Error bounds on the π population of C8 in benzothiophene

Benzothiophene, C₈H₆S, has the SMILES c1ccc2sccc2c1, whose order numbers its heavy atoms. It is held planar, with these (y, z) in Å: C1 (0.50, −2.00), C2 (−0.90, −1.98), C3 (−1.60, −0.78), C4 (−0.89, 0.42), S5 (−1.50, 2.02), C6 (0.07, 2.69), C7 (1.06, 1.76), C8 (0.53, 0.42), C9 (1.22, −0.81). Hydrogens lie on the outer bisectors, with C–H = 1.09 Å. Ĥ is the Coulomb Hamiltonian of 8 of its 10 valence π electrons (62 electrons in all are frozen) in 8 orbitals: π₂² π₃² π₄² π₅² of Hartree–Fock (RHF) in 6-31G, and the 4 virtual π combinations closest to the STO-3G space. Its rounded integrals define a finite-basis problem, not the continuum one. Energies are in mEh, with totals counted from E(RHF) = −703.791 Eh. The Fock levels are π₂ −459, π₃ −390 (19% each on C7 and S5), π₄ −320 (22% each on C1 and C4), π₅ −297, π₆ 184 (25% on C6), π₇ 227 (29% each on C1 and C4), π₈ 313 (33% on C7) and π₉ 461 (21% on C8). Percentages are uncertified weights of orbitals on atoms and, below, of vectors in excitations i → a of the RHF determinant (only the largest are listed).

ψ is the lowest of 1764 ¹A′ states (in Cs), and A is the π population of C8, the number of electrons in its atomic orbital. Operators are projected on these states. Atomic orbitals are the valence STO-3G functions, projected on all valence π orbitals, inactive ones included, and Löwdin-orthogonalized. Enclose ⟨A⟩ in ψ from the means E, a and standard deviations σ, Δ of Ĥ, A in trial states φ: configuration interaction truncated by excitation rank. A sharp floor under the second level may be used. Bounds are rounded outwards. Widths are taken from the printed bounds; other table entries, intermediate steps and diagnostics use unrounded values.

As an exception, ratios quoted in the text come from the printed numbers. Bounds on sin θ and the margin after ± are rounded up, and the worst-case cos θ down.

The one-electron matrix of A has the rounded eigenvalues 0 (×7), 0.821, and the frozen electrons add 0.358. Filling the unrounded ones from either end with 4 pairs gives A₋ = 0.35 ≤ A ≤ A₊ = 2. Shell by shell, RHF gives 0.3577 (frozen electrons) + 2×0.0050 (π₂) + 2×0.1226 (π₃) + 2×0.1801 (π₄) + 2×0.0206 (π₅) ≈ 1.014. The determinant's Δ² = 2×0.194² (π₄ → π₉) + 2×0.160² (π₃ → π₉) + 2×0.156² (π₄ → π₆) + 2×0.152² (π₄ → π₈) + 2×0.129² (π₃ → π₆) + 2×0.125² (π₃ → π₈) + … ≈ 0.569², and its σ² = 237² is 7.4% π₃ π₅ → π₆ π₈, 7.4% π₄ π₅ → π₆ π₇ and 5.6% π₄² → π₇². The second ¹A′ level (28% π₄ → π₆), rounded down, is β = 171. A verified Cholesky factorization of Ĥ − β plus a rank-one term proves that only ψ lies below it (this step needs the whole matrix, and is not timed below).

Write ψ = φ cos θ + χ sin θ, with χ ⊥ φ. Any admixture of levels above β adds to the spread of φ's energy, so (Temple, Eckart) tan θ ≤ σ/(β − E), which for CISD is 81.91/(171 + 67.0): at worst, sin θ = 0.3255 and cos θ = 0.9455. If B ⪰ 0 has mean b in φ, Cauchy–Schwarz gives ⟨B⟩ ≥ ⟨ψ|B|φ⟩²/b ≥ (b cos θ − Δ sin θ)²/b for a positive bracket (Weinhold). Here a = 1.018 and Δ = 0.5308. For B = A − 0.35 the bracket is 0.668×0.9455 − 0.5308×0.3255 = 0.459, so ⟨A⟩ ≥ 0.35 + 0.459²/0.668 ≈ 0.66. For B = 2 − A the bracket is 0.982×0.9455 − 0.5308×0.3255 = 0.756, so ⟨A⟩ ≤ 2 − 0.756²/0.982 ≈ 1.42. Without Δ, the bound a ± (A₊ − A₋) sin θ = 1.018 ± 0.538 is 1.4 times as wide.

The same steps for each trial state, with the milliseconds taken to find it, give:
φ | dimension | ms | E | σ | a | Δ | sin θ ≤ | lower | upper
RHF | 1 | <0.1 | 0.0 | 237 | 1.014 | 0.569 | 0.812 | A₋ | 1.99
CISD | 153 | 1 | −67.0 | 81.9 | 1.018 | 0.531 | 0.326 | 0.66 | 1.42
CISDT | 569 | 17 | −68.0 | 73.5 | 1.017 | 0.529 | 0.295 | 0.69 | 1.38
CISDTQ | 1195 | 160 | −71.7 | 14.6 | 1.017 | 0.525 | 0.0602 | 0.95 | 1.09
CISDTQ5 | 1611 | 400 | −71.7 | 11.3 | 1.017 | 0.524 | 0.0464 | 0.967 | 1.067
CISDTQ56 | 1747 | 530 | −71.8 | 0.823 | 1.0166 | 0.524 | 0.00339 | 1.0130 | 1.0202

Every interval contains the RHF value, 1.01414, so the direction of the correlation shift is not decided. The width at CISDTQ56 is 2.9 times 0.00249, the distance from RHF's 1.01414 to the uncertified true 1.01663.

Diagonalization (uncertified) gives E₀ = −71.77 and ⟨A⟩ = 1.01663, and locates the slack. For some of the trial states, the table compares the bound on sin θ that an exact E₀ would allow with the true value, and then shows what the error χ is made of and how much it changes ⟨A⟩:
φ | E − E₀ | Eckart's √((E − E₀)/(β − E₀)) | true sin θ | χ | unsigned cosine of χ and (A − a)φ | linear term, sin 2θ ⟨χ, Aφ⟩ | ⟨A⟩ − a
CISD | 4.8 | 0.15 | 0.064 | 66% quadruples | 0.026 | −0.0017 | −0.0017
CISDT | 3.7 | 0.13 | 0.055 | 89% quadruples | 0.0014 | −8.0×10⁻⁵ | −3.8×10⁻⁵
CISDTQ | 0.095 | 0.020 | 0.0067 | 53% 6-fold excitations | 0.015 | −0.00011 | −0.00010
CISDTQ5 | 0.055 | 0.016 | 0.0050 | 97% 6-fold excitations | 0.0018 | 9.2×10⁻⁶ | 1.1×10⁻⁵
CISDTQ56 | 0.00020 | 0.00091 | 0.00024 | 59% 8-fold excitations | 0.0029 | −7.3×10⁻⁷ | −7.0×10⁻⁷

At CISDT, the bound on sin θ is 5.4 times the truth: it allows for an error only 243 above E₀, while the root-mean-square excitation is 1340. For CISDT, (A − a)φ is 92% singles and χ mainly quadruples, and taking the two as parallel overstates the linear term 710-fold.

With CISDTQ56's sin θ ≤ 0.00339, the same quantity at some other places is bounded too:
place | range | RHF | a | Δ | lower | upper
C1 | [0.08, 2] | 1.0091 | 1.0059 | 0.588 | 1.0018 | 1.0099
C2 | [0.08, 2] | 1.0057 | 1.0048 | 0.587 | 1.0008 | 1.0088
C3 | [0.16, 2] | 1.0128 | 1.0156 | 0.567 | 1.0117 | 1.0195
C4 | [0.43, 2] | 1.0645 | 1.0646 | 0.498 | 1.0611 | 1.0680
S5 | [0.34, 2] | 1.7733 | 1.7670 | 0.392 | 1.7643 | 1.7697
C6 | [0.19, 2] | 1.0742 | 1.0808 | 0.548 | 1.0771 | 1.0846
C7 | [0.19, 2] | 1.0412 | 1.0394 | 0.554 | 1.0356 | 1.0432

This proves the order {C2, C1} < {C3, C8} < C7 < C4 < C6 < S5.